Counting the bound states of the well e^(−r) + 30e^(−5r)

In the continuum in three dimensions, H = −∇² + V(r) (ħ = 1, mass ½), with V(r) = −60(e^(−r) + 30e^(−5r)). For E = 0, −200 and −400, limit the number N(ℓ) of levels below E with angular momentum ℓ, and the total Σ(2ℓ + 1)N(ℓ).

Limits and their constants are rounded outwards to the digits shown (lower ones down, upper ones up), before being turned into whole counts. The tables' limits and the percentages come from the printed numbers.

In t = ln r, N(ℓ) counts the levels of −d²/dt² − q below −λ², where λ = ℓ + ½ and q = r²(E − V). At E = 0, q = 60r²(1 + 30e^(−4r))e^(−r), which peaks at r ≈ 0.47. As q ≤ 46.21 ≤ 7.5², only ℓ ≤ 6 can count (Hardy). Each nodal interval needs its own share of ∫q₊^p dt, where q₊ = max(q, 0) (Bargmann for p = 1, otherwise Glaser–Martin–Grosse–Thirring):
∫q₊ dt = 132, times 1/2, gives N ≤ 66.00/λ
∫q₊² dt = 4294, times 3/16, gives N ≤ 805.2/λ³
∫q₊⁴ dt ≈ 5993400, times 945/8192, gives N ≤ 691400/λ⁷
∫√q₊ dt ≈ 26.704, times 2/π, gives N ≤ 17.01, as V is monotonic (Calogero–Cohn)
Solvable wells in t, with y ∝ r^b, give both limits. Morse's c + A(2y − y²) has ⌈(√A − √(λ² − c))/|b| − ½⌉ levels. Pöschl and Teller's c + Ay/(1 + y)² has ⌈(√(A + b²/4) − 2√(λ² − c))/b − ½⌉ levels. A negative count means none. Interval arithmetic proves:
(a) Aimed at ℓ = 4, y = (r/0.43)^(−1/2) allows q ≥ −28.06 + 70(2y − y²), so N ≥ ⌈16.233 − 2√(λ² + 28.06)⌉.
(b) Aimed at ℓ = 0, y = (r/0.56)^(5/4) allows q ≥ −5.02 + 176y/(1 + y)², so N ≥ ⌈10.124 − 8√(λ² + 5.02)/5⌉.
(c) Aimed at ℓ = 4, y = (r/0.73)^(5/4) allows q ≤ 0.66 + 212y/(1 + y)², so N ≤ ⌈11.159 − 8√(λ² − 0.66)/5⌉ for λ² > 0.66.
(d) Aimed at ℓ = 0, y = (r/0.75)^(3/2) allows q ≤ 280y/(1 + y)², so N ≤ ⌈32/3 − 4λ/3⌉.
The table has the three integral limits that depend on λ, which are to be rounded down, and the lettered ones, which are to be rounded up. Then come the range that all the limits prove, Calogero and Cohn's included, and the true N from a validated node count.
ℓ | p=1 | p=2 | p=4 | (a) | (b) | (c) | (d) | proved | N
0 | 132 | 6450 | 88500000 | 5.59 | 6.45 | none | 10.00 | 7–10 | 8
1 | 44.0 | 239 | 40500 | 5.22 | 5.80 | 9.15 | 8.67 | 6–9 | 7
2 | 26.4 | 51.6 | 1140 | 4.51 | 4.75 | 7.38 | 7.34 | 5–8 | 6
3 | 18.9 | 18.8 | 108 | 3.53 | 3.47 | 5.72 | 6.00 | 4–6 | 5
4 | 14.7 | 8.84 | 18.6 | 2.33 | 2.08 | 4.08 | 4.67 | 3–5 | 4
5 | 12.0 | 4.84 | 4.55 | 0.96 | 0.62 | 2.46 | 3.34 | 1–3 | 2
6 | 10.2 | 2.94 | 1.42 | −0.54 | −0.88 | 0.85 | 2.00 | 0–1 | 0
The total, 152, is bracketed by 7 + 18 + 25 + 28 + 27 + 11 = 116 and 10 + 27 + 40 + 42 + 45 + 33 + 13 = 210. For ℓ ≤ 6, Bargmann alone allows 908, and all the integrals 401. Numerically, as λ rises from ½, N drops at λ ≈ 1.3654, 2.3640, 3.2340, 3.9986, 4.6784, 5.2619, 5.6666 and 6.3946. These have Σλ ≈ 32.9635 and Σλ³ ≈ 805.038, which are 50% and 99.98% of their Lieb–Thirring limits, 66.00 and 805.2.

At E = −200, q = 20r²(−10 + 3e^(−r) + 90e^(−5r)), which peaks at r ≈ 0.27 and vanishes at 0.480. As q ≤ 22.79 ≤ 5.5², only ℓ ≤ 4 can count. The integrals are about 31.804, 504.12, 184110 and 9.8365, so N ≤ 15.91/λ, 94.53/λ³, 21240/λ⁷ and 6.27.
(a) Aimed at ℓ = 3, y = (r/0.27)^(5/4) allows q ≥ −3.4 + 26(2y − y²), so N ≥ ⌈3.579 − 4√(λ² + 3.4)/5⌉.
(b) Aimed at ℓ = 0, y = (r/0.28)^(3/2) allows q ≥ −0.26 + 22(2y − y²), so N ≥ ⌈2.626 − 2√(λ² + 0.26)/3⌉.
(c) Aimed at ℓ = 3, y = (r/0.25)³ allows q ≤ 5.66 + 72y/(1 + y)², so N ≤ ⌈2.373 − 2√(λ² − 5.66)/3⌉ for λ² > 5.66.
(d) Aimed at ℓ = 0, y = (r/0.25)² allows q ≤ 0.02 + 92y/(1 + y)², so N ≤ ⌈4.322 − √(λ² − 0.02)⌉.
ℓ | p=1 | p=2 | p=4 | (a) | (b) | (c) | (d) | proved | N
0 | 31.9 | 757 | 2720000 | 2.05 | 2.14 | none | 3.85 | 3–4 | 3
1 | 10.7 | 28.1 | 1250 | 1.67 | 1.56 | none | 2.83 | 2–3 | 2
2 | 6.37 | 6.05 | 34.8 | 1.09 | 0.92 | 1.87 | 1.83 | 2 | 2
3 | 4.55 | 2.21 | 3.31 | 0.41 | 0.26 | 0.67 | 0.83 | 1 | 1
4 | 3.54 | 1.04 | 0.57 | −0.32 | −0.40 | −0.17 | −0.17 | 0 | 0
The total, 26, is bracketed by 3 + 6 + 10 + 7 = 26 and 4 + 9 + 10 + 7 = 30.

At E = −400, q = 20r²(−20 + 3e^(−r) + 90e^(−5r)), which peaks at r ≈ 0.19 and vanishes at 0.324. As q ≤ 12.49 ≤ 4.5², only ℓ ≤ 3 can count. The integrals are about 16.2182, 139.50, 15206 and 6.8695, so N ≤ 8.110/λ, 26.16/λ³, 1755/λ⁷ and 4.38.
(a) Aimed at ℓ = 2, y = (r/0.19)^(5/4) allows q ≥ −3.72 + 16(2y − y²), so N ≥ ⌈2.700 − 4√(λ² + 3.72)/5⌉.
(b) Aimed at ℓ = 0, y = (r/0.2)^(3/2) allows q ≥ −0.27 + 12(2y − y²), so N ≥ ⌈1.809 − 2√(λ² + 0.27)/3⌉.
(c) Aimed at ℓ = 2, y = (r/0.18)³ allows q ≤ 2.83 + 40y/(1 + y)², so N ≤ ⌈5/3 − 2√(λ² − 2.83)/3⌉ for λ² > 2.83.
(d) Aimed at ℓ = 0, y = (r/0.15)^(5/2) allows q ≤ 0.14 + 60y/(1 + y)², so N ≤ ⌈2.639 − 4√(λ² − 0.14)/5⌉.
ℓ | p=1 | p=2 | p=4 | (a) | (b) | (c) | (d) | proved | N
0 | 16.3 | 210 | 225000 | 1.10 | 1.32 | none | 2.38 | 2–3 | 2
1 | 5.41 | 7.76 | 103 | 0.74 | 0.75 | none | 1.48 | 1–2 | 1
2 | 3.25 | 1.68 | 2.88 | 0.17 | 0.10 | 0.44 | 0.67 | 1 | 1
3 | 2.32 | 0.62 | 0.28 | −0.50 | −0.55 | −0.37 | −0.14 | 0 | 0
The total, 10, is bracketed by 2 + 3 + 5 = 10 and 3 + 6 + 5 = 14.